LiHe₂⁶⁺ as an isosceles triangle with an apex of 120°, lowest π state: a lower bound from the local energy, built term by term

An electron moves around these fixed nuclei, with positions (x, y, z) in bohr:
  1: charge 3 at (−0.3, 0, 0)
  2: charge 2 at (0.5, 1.39, 0)
  3: charge 2 at (0.5, −1.39, 0)
E is the lowest level that is odd in z. In atomic units, without the constant repulsion between the nuclei, H = −∇²/2 + V, where V is the sum over the nuclei of −(charge)/(distance from the nucleus). The lowest such state is χ = z times a positive function, as it has no nodes beyond those that its symmetry forces. Since ∇²χ = 0, ∇²(χf) = χΔf, where Δf = ∇²f + 2∇χ·∇f/χ.
A variational calculation with many Gaussians gives E ≈ −3.2630 (computed). The task is to prove a lower bound without a basis set.

Terms that are alike share a coefficient, and are written as sums:
  Σ is over all the nuclei
  Σ_A is over nucleus 1
  Σ_B is over nuclei 2 and 3
  Σ_K is over the pairs (1, 2) and (1, 3), 1.6 apart
  Σ_L is over the pair (2, 3), 2.8 apart
  Σ_T is over the triple (1, 2, 3)
Inside a sum, a, b and d are the electron's distances from the first, second and third nucleus. So |∇a| = 1 and Δa = 4/a, and c = ∇a·∇b is the cosine of the angle between the directions to the two nuclei. Also r² = x² + y² + z².

The local energy of φ = χ exp(−S) is
  W = Hφ/φ = V + ΔS/2 − |∇S|²/2.
For any state ψ of this symmetry, integration by parts gives ⟨ψ|H − W|ψ⟩ = ∫|∇ψ − ψ∇φ/φ|²/2 ≥ 0, so E ≥ inf W (Barta's inequality). Here S must be finite inside the region. It may have cusps, but no kink across a surface, which would add a delta function to W. W is concave in the coefficients of S, so optimizing them is a convex problem with one constraint for each configuration, and only a few constraints are active. Adding a multiple of f to S changes W at the rate Δf/2 − ∇S·∇f. It can raise the best bound by at most its coefficient times the sum of these rates, weighted by the active constraints' Lagrange multipliers. Limits are for ε → 0⁺. Where W diverges, the constraint is that its leading coefficient is not negative, and the rates are those of that coefficient. The rates use the printed coefficients. Multipliers and optimized values are only computed. The multipliers add up to 1, apart from those where W diverges, and negligible ones are left out. “Proved” means that W ≥ the bound was verified for all configurations by interval arithmetic on boxes, with 1/r as a coordinate far away, and with each pole bounded through its coefficient. Proved bounds are rounded down, and the gaps and their percentages come from the bounds and E as printed.

Start with S = α Σ_A(a) + β Σ_B(a), a product of orbitals on all the nuclei. W's poles at the nuclei must not be negative, so α ≥ 3/2 and β ≥ 1. But far away all the ∇a are parallel, so |∇S|² tends to at least 49/4, and the best bound is only −49/8. S needs each cusp only near its own nucleus.

Each new term comes from a scan of simple ones, with additive constants sized from the variational calculation. Every candidate in turn is added, with all the coefficients roughly optimized, and one is picked by how close its bound comes to the computed E, with a penalty for a long formula. The other candidates shown are sampled afterwards, favouring those that gain, but leaving out any that beat it or nearly tie. Pairs of the candidates shown are tried too, though some may be skipped. A pair is kept only if it looks clearly better than those tried that include the term picked and have no tiny coefficient. The search also tries dropping a term that it added earlier, or changing any additive constant in it. These tries are reported only when they are adopted.

Round 1. About 160 candidates are tried for a term γf, including these:
  f = z²/(0.3 + r²), Δf = 6/(0.3 + r²) − 18z²/(0.3 + r²)² + 8r²z²/(0.3 + r²)³.
  f = Σ_K((a − b)⁴), Δf = Σ_K(16(a − b)³/a − 16(a − b)³/b + 24(1 − c)(a − b)²).
  f = Σ_K((a − b)²/(a + b)²), Δf = Σ_K(8(a − b)/(a(a + b)²) − 8(a − b)/(b(a + b)²) + 4(1 − c)/(a + b)² − 8(a − b)²/(a(a + b)³) − 8(a − b)²/(b(a + b)³) + 12(1 + c)(a − b)²/(a + b)⁴).
  f = ln(5 Σ_A(exp(−0.8a)) + Σ_B(exp(−0.8a))).
  f = Σ_K(ab/(a + b)), Δf = Σ_K(4a/(b(a + b)) + 4b/(a(a + b)) + 2c/(a + b) − 2a(3 + c)/(a + b)² − 2b(3 + c)/(a + b)² + 4ab(1 + c)/(a + b)³).
  f = Σ_K(1/(a + b)), Δf = Σ_K(−4/(a(a + b)²) − 4/(b(a + b)²) + 4(1 + c)/(a + b)³).
  f = Σ_L(ln(3 + (a − b)²)), Δf = Σ_L(8(a − b)/(a(3 + (a − b)²)) − 8(a − b)/(b(3 + (a − b)²)) + 4(1 − c)/(3 + (a − b)²) + 8(a − b)²(c − 1)/(3 + (a − b)²)²).
With all the coefficients optimized again:
  f | best γ | bound
  z²/(0.3 + r²) | no gain (meaning under about 1% of what is left to gain)
  Σ_K((a − b)⁴) | −0.038 | −3.70
  Σ_K((a − b)²/(a + b)²) | −0.63 | −4.00
  ln(5 Σ_A(exp(−0.8a)) + Σ_B(exp(−0.8a))) | −3.2 | −3.33
  Σ_K(ab/(a + b)) | 1.5 | −3.58
  Σ_K(1/(a + b)) | −1.0 | −5.11
  Σ_L(ln(3 + (a − b)²)) | −0.80 | −4.09
Keep ln(5 Σ_A(exp(−0.8a)) + Σ_B(exp(−0.8a))), so that S = α Σ_A(a) + β Σ_B(a) + γ ln(5 Σ_A(exp(−0.8a)) + Σ_B(exp(−0.8a))).
With γ = −3.2, β = 0.19 and α = −0.7, E ≥ −3.334 is proved, which leaves a gap of 0.071 to the computed E.
At the optimum, the active constraints are:
  (1) (−0.64, 1.16, 0.03), 1.2 from nuclei 1 and 2: multiplier 0.82
  (2) (0.1, 0, 1), 1.1 from nucleus 1: multiplier 0.18

Round 2. About 150 candidates are tried for a term δf, including these:
  f = Σ_K(a/(3 + b)), Δf = Σ_K(4/(a(3 + b)) − 4a/(b(3 + b)²) − 2c/(3 + b)² + 2a/(3 + b)³).
  f = Σ_B(a²/(3 + a)), Δf = Σ_B(10/(3 + a) − 8a/(3 + a)² + 2a²/(3 + a)³).
  f = Σ_K(ab/(a + b)).
  f = ln(Σ(a)), for which, with m for the sum, ∇m = Σ((1)∇a), Δm = Σ(4/a) and Δf = Δm/m − |∇m|²/m².
  f = Σ_K(a/(0.3 + b)), Δf = Σ_K(4/(a(0.3 + b)) − 4a/(b(0.3 + b)²) − 2c/(0.3 + b)² + 2a/(0.3 + b)³).
With all the coefficients optimized again:
  f | rates at (1), (2) | weighted sum | best δ | bound
  Σ_K(a/(3 + b)) | −0.050, 0.0021 | −0.041 | −0.88 | −3.300
  Σ_B(a²/(3 + a)) | −0.14, 0.41 | −0.041 | −0.082 | −3.331
  Σ_K(ab/(a + b)) | −0.11, −0.093 | −0.11 | −0.091 | −3.325
  ln(Σ(a)) | −0.13, 0.0080 | −0.11 | −0.31 | −3.308
  Σ_K(a/(0.3 + b)) | −0.14, 0.028 | −0.11 | −0.15 | −3.318
Keep Σ_K(a/(3 + b)), so that S = α Σ_A(a) + β Σ_B(a) + γ ln(5 Σ_A(exp(−0.8a)) + Σ_B(exp(−0.8a))) + δ Σ_K(a/(3 + b)).
With δ = −0.88, γ = −2.8, β = 0.17 and α = −0.068, E ≥ −3.301 is proved, which leaves a gap of 0.038.
At the optimum, the active constraints are:
  (1) (−0.62, 1.16, 0), 1.1 from nucleus 2: multiplier 0.73
  (2) (0.2, 0, 0.7), 0.86 from nucleus 1: multiplier 0.19
  (3) (0.5, 4.1, 0), 2.7 from nucleus 2: multiplier 0.08

Round 3. About 150 candidates are tried for a term ηf, including these:
  f = ln(Σ(1/(0.5 + a²))), for which, with m for the sum, ∇m = Σ((−2a/(0.5 + a²)²)∇a), Δm = Σ(8a²/(0.5 + a²)³ − 10/(0.5 + a²)²) and Δf = Δm/m − |∇m|²/m².
  f = Σ_T(ln(a + b + d)).
  f = ln(Σ(1/(5 + a²))), for which, with m for the sum, ∇m = Σ((−2a/(5 + a²)²)∇a), Δm = Σ(8a²/(5 + a²)³ − 10/(5 + a²)²) and Δf = Δm/m − |∇m|²/m².
  f = Σ_B(ln(3 + a²)), Δf = Σ_B(10/(3 + a²) − 4a²/(3 + a²)²).
One more from the sample is left out, because its weighted sum of rates is unreliable.
With all the coefficients optimized again:
  f | rates at (1), (2), (3) | weighted sum | best η | bound
  ln(Σ(1/(0.5 + a²))) | 0.067, −0.35, 1.1 | 0.070 | 0.063 | −3.298
  Σ_T(ln(a + b + d)) | −0.115, 0.456, −0.482 | −0.036 | −0.062 | −3.299
  ln(Σ(1/(5 + a²))) | −0.091, −0.30, 0.73 | −0.065 | −0.33 | −3.280
  Σ_B(ln(3 + a²)) | 0.043, 0.87, −1.6 | 0.069 | 0.15 | −3.290
Keep ln(Σ(1/(5 + a²))), so that S = α Σ_A(a) + β Σ_B(a) + γ ln(5 Σ_A(exp(−0.8a)) + Σ_B(exp(−0.8a))) + δ Σ_K(a/(3 + b)) + η ln(Σ(1/(5 + a²))).
With η = −0.33, δ = −0.78, γ = −2.6, β = 0.147 and α = −0.029, E ≥ −3.2805 is proved, which leaves a gap of 0.018.
At the optimum, the active constraints are:
  (1) (0.2, 0, 1.6), 1.7 from nucleus 1: multiplier 0.34
  (2) (−0.4, 1.2, 0), 0.92 from nucleus 2: multiplier 0.27
  (3) (0.21, 0, 0.76), 0.92 from nucleus 1: multiplier 0.27
  (4) (−0.8, 2.5, 0), 1.7 from nucleus 2: multiplier 0.09
  (5) (−0.5, 0, 0), 0.20 from nucleus 1: multiplier 0.03

Round 4. About 150 candidates are tried for a term ζf, including these:
  f = y²/(3 + r²)², Δf = 2/(3 + r²)² − 36y²/(3 + r²)³ + 24r²y²/(3 + r²)⁴.
  f = 1/Σ(1/(0.5 + a)), for which, with m for the sum, ∇m = Σ((−1/(0.5 + a)²)∇a), Δm = Σ(2/(0.5 + a)³ − 4/(a(0.5 + a)²)) and Δf = 2|∇m|²/m³ − Δm/m².
  f = ln(Σ(1/(0.5 + a²))).
  f = (x³ − 3xy²)/(3 + r²)³, Δf = −66x³/(3 + r²)⁴ + 198xy²/(3 + r²)⁴ + 48r²x³/(3 + r²)⁵ − 144r²xy²/(3 + r²)⁵.
  f = ln(Σ(1/(2 + a)⁴)), for which, with m for the sum, ∇m = Σ((−4/(2 + a)⁵)∇a), Δm = Σ(20/(2 + a)⁶ − 16/(a(2 + a)⁵)) and Δf = Δm/m − |∇m|²/m².
With all the coefficients optimized again:
  f | rates at (1), (2), (3), (4), (5) | weighted sum | best ζ | bound
  y²/(3 + r²)² | 0.032, −0.20, 0.076, −0.0048, 0.095 | −0.020 | −0.025 | −3.2797
  1/Σ(1/(0.5 + a)) | −0.25, 0.18, 0.097, −0.43, 2.9 | 0.038 | 0.31 | −3.2766
  ln(Σ(1/(0.5 + a²))) | 0.892, −0.595, −0.174, 1.12, −5.67 | 0.026 | no gain
  (x³ − 3xy²)/(3 + r²)³ | −0.00021, −0.12, −0.0028, −0.014, 0.069 | −0.032 | −0.10 | −3.2782
  ln(Σ(1/(2 + a)⁴)) | 0.93, −0.60, −0.18, 1.2, −11 | −0.12 | −0.053 | −3.2779
Keep 1/Σ(1/(0.5 + a)), so that S = α Σ_A(a) + β Σ_B(a) + γ ln(5 Σ_A(exp(−0.8a)) + Σ_B(exp(−0.8a))) + δ Σ_K(a/(3 + b)) + η ln(Σ(1/(5 + a²))) + ζ/Σ(1/(0.5 + a)).
With ζ = 0.3, η = −0.52, δ = −0.65, γ = −2.12, β = 0.134 and α = 0.154, E ≥ −3.2771 is proved, which leaves a gap of 0.014.
At the optimum, the active constraints are:
  (1) (0.2, 0, 1.4), 1.5 from nucleus 1: multiplier 0.43
  (2) (0.2, 0, 0.7), 0.86 from nucleus 1: multiplier 0.29
  (3) (−0.2, 2.6, 0), 1.4 from nucleus 2: multiplier 0.11
  (4) (−0.2, 1.4, 0), 0.70 from nucleus 2: multiplier 0.1
  (5) (−0.75, 0, 0), 0.45 from nucleus 1: multiplier 0.07

Round 5. About 130 candidates are tried for a term κf, including these:
  f = Σ_A(√(0.3 + a²)), Δf = Σ_A(5/√(0.3 + a²) − a²/((0.3 + a²)√(0.3 + a²))).
  f = Σ_L(ln(1 + (a − b)²)), Δf = Σ_L(8(a − b)/(a(1 + (a − b)²)) − 8(a − b)/(b(1 + (a − b)²)) + 4(1 − c)/(1 + (a − b)²) + 8(a − b)²(c − 1)/(1 + (a − b)²)²).
  f = Σ_K((a − b)⁴).
  f = Σ_K(ab/(a + b)).
  f = Σ_K(1/(a² + b²)), Δf = Σ_K(−20/(a² + b²)² + 8a²/(a² + b²)³ + 8b²/(a² + b²)³ + 16abc/(a² + b²)³).
  f = ln(0.03 Σ_A(exp(−1.5a)) + Σ_B(exp(−1.5a))).
  f = Σ_K(1/(a + b)).
With all the coefficients optimized again:
  f | rates at (1), (2), (3), (4), (5) | weighted sum | best κ | bound
  Σ_A(√(0.3 + a²)) | −0.492, 0.773, −1.36, 0.0650, 2.00 | 0.0095 | no gain
  Σ_L(ln(1 + (a − b)²)) | 1.9, 3.1, −0.70, −2.4, 2.2 | 1.6 | 0.0024 | −3.2743
  Σ_K((a − b)⁴) | 2.7, 9.4, −5.8, −7.1, −46 | −0.68 | no gain
  Σ_K(ab/(a + b)) | −0.60, 0.46, −1.3, 0.54, 2.8 | −0.018 | no gain
  Σ_K(1/(a² + b²)) | 0.37, −0.15, 0.24, −0.098, 0.27 | 0.15 | 0.0025 | −3.2763
  ln(0.03 Σ_A(exp(−1.5a)) + Σ_B(exp(−1.5a))) | 0.99, −0.24, 1.1, −2.9, 0.46 | 0.22 | 0.0088 | −3.2752
  Σ_K(1/(a + b)) | 0.29, −0.15, 0.27, −0.18, −0.30 | 0.072 | 0.013 | −3.2760
Keep Σ_L(ln(1 + (a − b)²)), so that S = α Σ_A(a) + β Σ_B(a) + γ ln(5 Σ_A(exp(−0.8a)) + Σ_B(exp(−0.8a))) + δ Σ_K(a/(3 + b)) + η ln(Σ(1/(5 + a²))) + ζ/Σ(1/(0.5 + a)) + κ Σ_L(ln(1 + (a − b)²)).
With κ = 0.002, ζ = 0.4, η = −0.58, δ = −0.6, γ = −2.01, β = 0.129 and α = 0.1774, E ≥ −3.2746 is proved, which leaves a gap of 0.012.

In all, S = 0.1774 Σ_A(a) + 0.129 Σ_B(a) − 2.01 ln(5 Σ_A(exp(−0.8a)) + Σ_B(exp(−0.8a))) − 0.6 Σ_K(a/(3 + b)) − 0.58 ln(Σ(1/(5 + a²))) + 0.4/Σ(1/(0.5 + a)) + 0.002 Σ_L(ln(1 + (a − b)²))
gives E ≥ −3.2746. The gap is 0.36% of the binding energy, −E.